Ground-state bootstrap of a soft mode with three components

On the whole of ℝ³, with ħ = 1, H = ½(p_x² + p_y² + p_z²) + V and
  V = −2(x² + y² + z²) + 0.5(x² + y² + z²)² + 0.25(x² + y² + z²)³ − 0.5(xy + yz + xz) + xyz.
Bound the ground energy E₀ on both sides.

Bounds, including derived ones, are rounded outwards (lower ones down, upper ones up). Widths, growth factors and percentages come from the printed numbers, and keep two significant digits.

Expanded, V = 0.25x⁶ + 0.75x⁴y² + 0.75x⁴z² + 0.75x²y⁴ + 1.5x²y²z² + 0.75x²z⁴ + 0.25y⁶ + 0.75y⁴z² + 0.75y²z⁴ + 0.25z⁶ + 0.5x⁴ + x²y² + x²z² + 0.5y⁴ + y²z² + 0.5z⁴ + xyz − 2x² − 0.5xy − 0.5xz − 2y² − 0.5yz − 2z². The ground state is invariant under (y, z) → (z, y) and (x, y) → (y, x). The partial derivatives of V are
  V_x = 1.5x⁵ + 3x³y² + 3x³z² + 1.5xy⁴ + 3xy²z² + 1.5xz⁴ + 2x³ + 2xy² + 2xz² + yz − 4x − 0.5y − 0.5z
  V_y = 1.5x⁴y + 3x²y³ + 3x²yz² + 1.5y⁵ + 3y³z² + 1.5yz⁴ + 2x²y + 2y³ + 2yz² + xz − 0.5x − 4y − 0.5z
  V_z = 1.5x⁴z + 3x²y²z + 3x²z³ + 1.5y⁴z + 3y²z³ + 1.5z⁵ + 2x²z + 2y²z + 2z³ + xy − 0.5x − 0.5y − 4z
Stationarity, ⟨[H, O]⟩ = 0, gives
  O = xp_x: ⟨p_x²⟩ = 1.5⟨x⁶⟩ + 3⟨x⁴y²⟩ + 3⟨x⁴z²⟩ + 1.5⟨x²y⁴⟩ + 3⟨x²y²z²⟩ + 1.5⟨x²z⁴⟩ + 2⟨x⁴⟩ + 2⟨x²y²⟩ + 2⟨x²z²⟩ + ⟨xyz⟩ − 4⟨x²⟩ − 0.5⟨xy⟩ − 0.5⟨xz⟩
  O = p_x: 1.5⟨x⁵⟩ + 3⟨x³y²⟩ + 3⟨x³z²⟩ + 1.5⟨xy⁴⟩ + 3⟨xy²z²⟩ + 1.5⟨xz⁴⟩ + 2⟨x³⟩ + 2⟨xy²⟩ + 2⟨xz²⟩ + ⟨yz⟩ − 4⟨x⟩ − 0.5⟨y⟩ − 0.5⟨z⟩ = 0
So E₀ = ⟨ε⟩, with ε = x⁶ + 3x⁴y² + 3x⁴z² + 3x²y⁴ + 6x²y²z² + 3x²z⁴ + y⁶ + 3y⁴z² + 3y²z⁴ + z⁶ + 1.5x⁴ + 3x²y² + 3x²z² + 1.5y⁴ + 3y²z² + 1.5z⁴ + 2.5xyz − 4x² − xy − xz − 4y² − yz − 4z².

Every state has ⟨O†O⟩ ≥ 0, and the ground state also has ⟨O†[H, O]⟩ ≥ 0, as O cannot lower its energy.

Give weight 1 to x, y and z and weight 3 to each momentum. Both conditions, for all O up to a total weight, and stationarity, for products of two such O, form a semidefinite program in the moments. Its least and greatest ⟨H⟩ bound E₀, and its duals are checked exactly. The width between the bounds is relative to the zero-point energy, E₀ − min V ≈ 2.73.

constraints | free moments | lower | upper | width | seconds
⟨V⟩ with position moments only | 22 | −2.1530 | none | — | 0.04
weight 3, without ⟨O†[H, O]⟩ ≥ 0 | 21 | 0.44 | none | — | 0.07
weight 3 (23 operators) | 28 | 0.44 | 1.34 | 0.33 | 0.1
weight 4 (47 operators) | 62 | 0.5659 | 0.636 | 0.026 | 1
weight 5 (86 operators) | 114 | 0.57397 | 0.5771 | 0.0011 | 7
weight 6 (150 operators) | 183 | 0.5746418 | 0.574742 | 3.7×10⁻⁵ | 34

Trial states give E₀ ≤ 0.69 (Hartree product) and E₀ ≤ 0.5746509 (24 oscillator states a variable). The bootstrap's upper bound passes the first at weight 4.

With constraints left out at weight 4, each bound's distance from the opposite end of the best interval, [0.5746418, 0.5746509], grows by the factor in brackets:

restriction | lower | upper
momenta appear in no product | 0.561 (×1.6) | 1.32 (×12)
no O above weight 3 mixes variables | 0.527 (×5.4) | 1.31 (×12)
no O above weight 3 mixes three variables | 0.5649 (×1.1) | 0.68 (×1.7)
⟨O†O⟩ only without momenta | −1.82 (×270) | 1.48 (×15)
⟨O†O⟩ only to weight 3 | 0.44 (×15) | 1.32 (×12)

The same constraints bound other means. The further columns are uncertified.

mean of | certified at weight 4 | a loose optimum at weight 3, without ⟨O†[H, O]⟩ ≥ 0 | Hartree product state
x | [−0.033, 0.016] | −0.0045 | 0 within 10⁻⁴
x² | [0.316, 0.344] | 0.39 | 0.31
xy | [0.020, 0.042] | 0.069 | 0 within 10⁻⁴
x⁴ | [0.278, 0.305] | 0.34 | 0.25
p_x² | [0.828, 0.884] | 0.92 | 0.86

O = y − z + 0.11xy − 0.11xz + 0.01y² − 0.01z² − 0.13x²y + 0.13x²z − 0.03xy² + 0.03xz² has zero mean, ⟨O[H, O]⟩ ≤ 0.9353 and ⟨O²⟩ ≥ 0.5248, so E₁ − E₀ ≤ 1.783 (diagonalization gives 1.193). The variance of x is at least 0.314, so the dipole sum rule makes its polarizability at least 4 × 0.314² ≥ 0.394. A Gaussian with variances 0.28, 0.28 and 0.28 gives E₀ ≤ 0.824, above the best upper bound by 9.1% of the zero-point energy.